Temple's inequality by Wick ordering in two dimensions

(a) A particle in two dimensions has H = −∇² + V with V = x⁴/10 + y⁴/4 + x²y/10 + x² + xy/5 (ħ²/2m = 1). E₀ is its lowest energy. Enclose E₀ from the mean and variance of H in a Gaussian.
(b) As in (a), with V = x⁴/10 + y⁴/4 + x²y/10 + x² + xy/5 + y².
(c) As in (a), with V = x⁴/10 + y⁴/4 + x²y/10 + x² + xy/5 + 4y².

Bounds are rounded outwards (lower ones down, upper ones up), and energy variances are rounded up. Gaps and percentages come from the rounded numbers as printed.

(a) The ground state is unchanged by every reversal of coordinates that keeps V; let E₁ be the next such level. With V₀ = 16x²/25 + 16y²/25,
  V − V₀ = (1/10)(x² − 5y²/6 − y/3 + 29/30)² + (13/72)(y² − 2y/13 − 446/325)² + (1/6)(xy + x/2 + 3/5)² + (1/8)(x − 2/5)² + (1/780)(y − 23/5)² − 2703/5000
V₀'s first such excited state is the one that grows as x times its Gaussian, at 4/5 + 4/5 + 8/5 = 16/5, so E₁ ≥ 16/5 − 2703/5000 > 13/5 = ρ. If E₁ ≥ ρ, then (H − E₀)(H − ρ) ≥ 0, so a state of mean energy η < ρ and variance σ² gives Temple's bounds η − σ²/(ρ − η) ≤ E₀ ≤ η.

If a Gaussian φ² gives x the variance α, the Wick powers :x²: = x² − α, :x³: = x³ − 3αx and :x⁴: = x⁴ − 6αx² + 3α² are orthogonal, with ⟨(:xⁿ:)²⟩ = n!αⁿ. Mixed powers are their products. In them, the constant term of Hφ/φ is η and the rest gives σ².

Take φ = e^(−x²/2 − y²/2), with variances (1/2, 1/2). Then
  Hφ/φ = x⁴/10 + y⁴/4 + x²y/10 + xy/5 − y² + 2
    = (1/10):x⁴: + (1/4):y⁴: + (1/10):x²y: + (3/10):x²: + (1/5):xy: − (1/4):y²: + (1/20):y: + 141/80
  σ² = (1/10)²(3/2) + (1/4)²(3/2) + (1/10)²(1/4) + (3/10)²(1/2) + (1/5)²(1/4) + (1/4)²(1/2) + (1/20)²(1/2) ≤ 0.199
with 47% of that from :y⁴:. So η = 141/80 and E₀ ≥ 141/80 − 0.199/(13/5 − 141/80) = 40867/26800 > 1.524.

Take φ = e^(−3x²/5 − y²/2), with variances (5/12, 1/2). Then
  Hφ/φ = x⁴/10 + y⁴/4 + x²y/10 − 11x²/25 + xy/5 − y² + 11/5
    = (1/10):x⁴: + (1/4):y⁴: + (1/10):x²y: − (19/100):x²: + (1/5):xy: − (1/4):y²: + (1/24):y: + 281/160
  σ² = (1/10)²(625/864) + (1/4)²(3/2) + (1/10)²(25/144) + (19/100)²(25/72) + (1/5)²(5/24) + (1/4)²(1/2) + (1/24)²(1/2) ≤ 0.156
with 60% of that from :y⁴:. So η = 281/160 and E₀ ≥ 281/160 − 0.156/(13/5 − 281/160) = 56569/36000 > 1.571.

So 1.571 ≤ E₀ ≤ 1.757, a gap of 11% of the zero-point energy (1.73). Numerically (uncertified) E₀ ≈ 1.7297. On the same scale the lower bounds 1.524 and 1.571 miss it by 12% and 9.2%, and the upper bounds 1.763 and 1.757 by 1.9% and 1.6%.

(b) With V₀ = x² + y²,
  V − V₀ = (1/10)(x² − y² + y/2)² + (3/20)(y² + y/3 − 2/3)² + (1/5)(xy + 1/2)² + (19/120)(y + 4/19)² − 47/380
V₀'s first such excited state is the one that grows as x times its Gaussian, at 1 + 1 + 2 = 4, so E₁ ≥ 4 − 47/380 > 19/5 = ρ.

Take φ = e^(−x²/2 − 3y²/4), with variances (1/2, 1/3). Then
  Hφ/φ = x⁴/10 + y⁴/4 + x²y/10 + xy/5 − 5y²/4 + 5/2
    = (1/10):x⁴: + (1/4):y⁴: + (1/10):x²y: + (3/10):x²: + (1/5):xy: − (3/4):y²: + (1/20):y: + 269/120
  σ² = (1/10)²(3/2) + (1/4)²(8/27) + (1/10)²(1/6) + (3/10)²(1/2) + (1/5)²(1/6) + (3/4)²(2/9) + (1/20)²(1/3) ≤ 0.213
with 59% of that from :y²:. So η = 269/120 and E₀ ≥ 269/120 − 0.213/(19/5 − 269/120) > 2.104.

Take φ = e^(−3x²/5 − 13y²/20), with variances (5/12, 5/13). Then
  Hφ/φ = x⁴/10 + y⁴/4 + x²y/10 − 11x²/25 + xy/5 − 69y²/100 + 5/2
    = (1/10):x⁴: + (1/4):y⁴: + (1/10):x²y: − (19/100):x²: + (1/5):xy: − (147/1300):y²: + (1/24):y: + 11975/5408
  σ² = (1/10)²(625/864) + (1/4)²(15000/28561) + (1/10)²(125/936) + (19/100)²(25/72) + (1/5)²(25/156) + (147/1300)²(50/169) + (1/24)²(5/13) ≤ 0.0648
with 51% of that from :y⁴:. So η = 11975/5408 and E₀ ≥ 11975/5408 − 0.0648/(19/5 − 11975/5408) > 2.173.

So 2.173 ≤ E₀ ≤ 2.215, a gap of 1.9% of the zero-point energy. Numerically (uncertified) E₀ ≈ 2.2051. On the same scale the lower bounds 2.104 and 2.173 miss it by 4.6% and 1.5%, and the upper bounds 2.242 and 2.215 by 1.7% and 0.45%.

(c) With V₀ = x² + 4y²,
  V − V₀ = (1/10)(x² − y² + y/2)² + (3/20)(y² + y/3 − 2/3)² + (1/5)(xy + 1/2)² + (19/120)(y + 4/19)² − 47/380
V₀'s first such excited state is the one that grows as x times its Gaussian, at 1 + 2 + 2 = 5, so E₁ ≥ 5 − 47/380 > 24/5 = ρ.

Take φ = e^(−x²/2 − y²), with variances (1/2, 1/4). Then
  Hφ/φ = x⁴/10 + y⁴/4 + x²y/10 + xy/5 + 3
    = (1/10):x⁴: + (1/4):y⁴: + (1/10):x²y: + (3/10):x²: + (1/5):xy: + (3/8):y²: + (1/20):y: + 999/320
  σ² = (1/10)²(3/2) + (1/4)²(3/32) + (1/10)²(1/8) + (3/10)²(1/2) + (1/5)²(1/8) + (3/8)²(1/8) + (1/20)²(1/4) ≤ 0.0904
with 50% of that from :x²:. So η = 999/320 and E₀ ≥ 999/320 − 0.0904/(24/5 − 999/320) > 3.068.

So 3.068 ≤ E₀ ≤ 3.122, a gap of 1.7% of the zero-point energy. Numerically (uncertified) E₀ ≈ 3.1090. On the same scale the lower bound misses it by 1.3%, and the upper by 0.42%.